CH₃ torsion in methanesulfenyl chloride: the A–E splitting

The CH₃ group of methanesulfenyl chloride (SMILES CSCl) turns about its C–S bond. In cm⁻¹, on 2π-periodic functions,

H = −5.47 d²/dφ² + V, V = 943(1 − cos 3φ)/2 − 6(1 − cos 6φ)/2.

V was fitted to MP2/def2-TZVPP energies along a relaxed scan, and F = 5.47 comes from the reduced moment of inertia; the rounded numbers define H.

H mixes the waves exp(imφ) only within a class of m modulo 3. Let E_A and E_E be the lowest levels for m ≡ 0 and m ≡ 1, and bound δ = E_E − E_A. All claims are about this model, not about experiment.

Bounds, including derived ones, are rounded outwards (lower ones down, upper ones up). Widths, ratios and the difference of two Ritz values come from the printed numbers.

With c = cos 3φ, V = 465.5 − 471.5c + 6c² ≥ 0. The positive function exp(bc) has local energy Hψ/ψ = V + 49.23(bc − b²(1 − c²)). At b = 2.03 that is 262.6281 − 371.5631c + 208.8719c², least at c = 0.889, so by Barta's inequality both levels are at least 97.38.

In plane waves the diagonal is 5.47m² + 468.5, and m is coupled to m ± 3 by −235.75 and to m ± 6 by 1.5. For E_E keep the 5 waves m = −5, −2, 1, 4, 7, whose diagonal entries are 605.25, 490.38, 473.97, 556.02, 736.53. The lowest eigenvector of this block is about (0.267, 0.563, 0.640, 0.421, 0.157), and gives E_E ≤ 112.1.

Since V ≥ 0 and E_E ≤ 112.1, on the omitted waves H − E_E is at least the diagonal matrix 5.47m² − 112.1, which is 237.98 at m = −8, 434.9 at m = 10, 549.77 at m = −11 and 812.33 at m = 13, and larger beyond. Eliminating them (a Schur complement) therefore takes at most Σₘ H_am H_mb/(5.47m² − 112.1) from the block, as a matrix in a and b. The corners lose 235.75²/237.98 + 1.5²/549.77 = 233.54 at m = −5 and 235.75²/434.9 + 1.5²/812.33 = 127.80 at m = 7; the off-diagonal entries beside them lose −1.49 and −0.813, and the diagonal loses 0.00945 at m = −2 and 0.00517 at m = 4. With 79.9 subtracted from its diagonal, the lowered block has the positive pivots 291.8, 222.4, 146.7, 102.3, 0.41. So E_E ≥ 79.9.

Keeping more waves of least |m| in each class gives (fewer than 3 do not bound δ, and are left out):

waves | E_A | E_E | δ | width/final δ | time
3 | [−1038, 160] | ≤ 163.6 | no bound | – | 5 ms
5 | [91.3, 110.4] | [79.9, 112.1] | [−31, 21] | 970000 | 20 ms
7 | [103.07, 103.86] | [102.7, 104.1] | [−1.2, 1.1] | 43000 | 30 ms
9 | [103.396, 103.417] | [103.390, 103.429] | [−0.027, 0.033] | 1100 | 40 ms
11 | [103.40269, 103.40298] | [103.40265, 103.40331] | [−0.00033, 0.00062] | 18 | 60 ms
13 | [103.4027564, 103.4027587] | [103.4028092, 103.4028154] | [5.05×10⁻⁵, 5.90×10⁻⁵] | 0.16 | 90 ms
15 | [103.402756842, 103.402756853] | [103.402810340, 103.402810375] | [5.3487×10⁻⁵, 5.3533×10⁻⁵] | 0.00086 | 100 ms
17 | [103.40275684344, 103.40275684348] | [103.40281034554, 103.40281034566] | [5.350206×10⁻⁵, 5.350222×10⁻⁵] | 3.0×10⁻⁶ | 100 ms

With 3 waves the omitted floor, 136.75 at |m| = 5, is not above the rounded upper bound 163.6, so E_E has no Schur bound. Barta's bound misses E_A by 6.0, or 110000 times δ, and the Schur bound overtakes it with 7 waves. The two levels' brackets separate with 13 waves. The difference of two Ritz values is no bound: with 11 waves it is 0.00033. For methanesulfenyl chloride the splitting is 1.6039 to 1.6040 MHz, 9.78×10⁻⁶ of the free rotor's value 5.47 cm⁻¹.

Changing one thing at a time:

change | waves | E_A | δ | lower end/5.350206×10⁻⁵
CD₃ (F = 2.88) | 21 | [75.634, 75.635] | [6.337×10⁻⁸, 6.339×10⁻⁸] | 0.00118
CT₃ (F = 2.02) | 25 | [63.556, 63.557] | [5.513×10⁻¹⁰, 5.514×10⁻¹⁰] | 1.03×10⁻⁵
cos 6φ term dropped | 17 | [104.55, 104.56] | [5.10485×10⁻⁵, 5.10488×10⁻⁵] | 0.954
coefficient 943 lowered to 800 | 15 | [94.809, 94.810] | [0.0001877, 0.0001878] | 3.51
coefficient 943 raised to 1100 | 17 | [112.10, 112.11] | [1.482×10⁻⁵, 1.483×10⁻⁵] | 0.277

Without the term in cos 6φ H is Mathieu's operator with q = 943/49.23 ≈ 19.1550. The deep-well formula 295.38·√(2/π)·q^(3/4)·exp(−4√q) gives 5.383×10⁻⁵, which is 1.05 times the certified 5.10485×10⁻⁵.

Gaps and ratios use the printed bounds unless stated. Intermediate decimals and uncertified values are each rounded from full precision. The final splitting is the row with 17 waves.